Error bounds on the occupation of 16b in 2,5-diketopiperazine

2,5-Diketopiperazine, C₄H₆N₂O₂, has the SMILES O=C1CNC(=O)CN1, whose order numbers its heavy atoms. The conformer taken has these (x, y, z) in Å and their images under (x, y) → (−x, −y): O1 (−0.05, −2.69, −0.23), C2 (−0.01, −1.47, −0.11), C3 (−1.28, −0.67, 0.13), N4 (−1.15, 0.75, −0.17), H on C3 (−1.59, −0.84, 1.17), H on C3 (−2.06, −1.10, −0.51), H on N4 (−1.99, 1.31, −0.29). Ĥ is the Coulomb Hamiltonian of 2 electrons (58 more are frozen) in 17 orbitals: 15b² of Hartree–Fock (RHF) in cc-pVDZ, and the 16 virtual combinations closest to the STO-3G space. Its rounded integrals define a finite-basis problem, not the continuum one. Energies are in mEh, with totals counted from E(RHF) = −413.650 Eh. The lowest Fock levels are 15b −394, 16b 256, 16a 258, 17a 459 (24% on H) and 17b 494 (36% on H). Percentages are uncertified weights of orbitals on atoms (all H together) and, below, of vectors in excitations i → a of the RHF determinant (only the largest are listed).

ψ is the lowest of 81 ¹A states (in C₂), and A is the occupation of 16b, the number of electrons in that orbital. Operators are projected on these states. Enclose ⟨A⟩ in ψ from the means E, a and standard deviations σ, Δ of Ĥ, A in trial states φ: the normalized Møller–Plesset wavefunctions through a given order. A sharp floor under the second level may be used. Bounds are rounded outwards. Widths are taken from the printed bounds; other table entries, intermediate steps and diagnostics use unrounded values.

As an exception, ratios quoted in the text come from the printed numbers. Bounds on sin θ are rounded up, and the worst-case cos θ down.

The one-electron matrix of A has the rounded eigenvalues 0 (×16), 1. Filling the unrounded ones from either end with 1 pair gives A₋ = 0 ≤ A ≤ A₊ = 2. The determinant is an eigenstate of A, with Δ = 0, and its σ² = 64.4² is 37% 15b² → 16a² and 30% 15b² → 16b². The second ¹A level (99% 15b → 16b), rounded down, is β = 444. A verified Cholesky factorization of Ĥ − β plus a rank-one term proves that only ψ lies below it (this step needs the whole matrix, and is not timed below).

Write ψ = φ cos θ + χ sin θ, with χ ⊥ φ. Any admixture of levels above β adds to the spread of φ's energy, so (Temple, Eckart) tan θ ≤ σ/(β − E), which for order 1 is 9.144/(444 + 3.2): at worst, sin θ = 0.02045 and cos θ = 0.99979. If B ⪰ 0 has mean b in φ, Cauchy–Schwarz gives ⟨B⟩ ≥ ⟨ψ|B|φ⟩²/b ≥ (b cos θ − Δ sin θ)²/b for a positive bracket (Weinhold). Here a = 0.0016 and Δ = 0.05544. For B = A the bracket is 0.0016×0.99979 − 0.05544×0.02045 = 0.0005, so ⟨A⟩ ≥ 0.0005²/0.0016 ≈ 0.0001. For B = 2 − A the bracket is 1.9984×0.99979 − 0.05544×0.02045 = 1.9968, so ⟨A⟩ ≤ 2 − 1.9968²/1.9984 ≈ 0.005.

The same steps for each trial state, with the milliseconds taken to find it, give:
φ | dimension | ms | E | σ | a | Δ | sin θ ≤ | lower | upper
RHF | 1 | <0.1 | 0.0 | 64.4 | 0.000 | 0 | 0.144 | A₋ | 0.042
order 1 | 81 | <0.1 | −3.2 | 9.14 | 0.0016 | 0.0554 | 0.0205 | 0.0001 | 0.0047
order 2 | 81 | <0.1 | −3.3 | 1.80 | 0.0021 | 0.0629 | 0.00403 | 0.0015 | 0.0026
order 3 | 81 | 0.1 | −3.3 | 0.472 | 0.00212 | 0.0640 | 0.00106 | 0.00199 | 0.00227
order 4 | 81 | 0.1 | −3.3 | 0.154 | 0.002130 | 0.0640 | 0.000346 | 0.002085 | 0.002175
order 6 | 81 | 0.2 | −3.3 | 0.0244 | 0.002126 | 0.0640 | 5.45×10⁻⁵ | 0.002119 | 0.002134

The width at order 6 is 0.71% of 0.00212, the distance from RHF's 0 to the uncertified true 0.00212.

Diagonalization (uncertified) gives E₀ = −3.27 and ⟨A⟩ = 0.0021240, and locates the slack. For some of the trial states, the table compares the bound on sin θ that an exact E₀ would allow with the true value, and then shows what the error χ is made of and how much it changes ⟨A⟩:
φ | E − E₀ | Eckart's √((E − E₀)/(β − E₀)) | true sin θ | χ | unsigned cosine of χ and (A − a)φ | linear term, sin 2θ ⟨χ, Aφ⟩ | ⟨A⟩ − a
order 1 | 0.077 | 0.014 | 0.0089 | 79% doubles | 0.49 | 0.00048 | 0.00053
order 2 | 0.0038 | 0.0029 | 0.0023 | 54% singles | 0.23 | 6.7×10⁻⁵ | 7.0×10⁻⁵
order 3 | 0.00032 | 0.00085 | 0.00074 | 65% singles | 0.00024 | −2.3×10⁻⁸ | 3.3×10⁻⁷
order 4 | 3.7×10⁻⁵ | 0.00029 | 0.00026 | 60% singles | 0.18 | −6.0×10⁻⁶ | −5.9×10⁻⁶

At order 2, the bound on sin θ is 1.8 times the truth: it allows for an error only 447 above E₀, while the root-mean-square excitation is 775. For order 2, (A − a)φ is 99.8% doubles and χ mainly singles, and taking the two as parallel overstates the linear term 4.3-fold.

With order 6's sin θ ≤ 5.45×10⁻⁵, other observables are bounded too:
observable | range | RHF | a | Δ | lower | upper
dipole moment μ_z, Σqz over all charges q, about the centre of nuclear charge (in D) | [−8.8, 4] | 1.043 | 1.04612 | 1.51 | 1.04595 | 1.04629
number of promoted electrons, the total occupation of the orbitals that RHF leaves empty | [0, 2] | 0 | 0.005455 | 0.104 | 0.005443 | 0.005467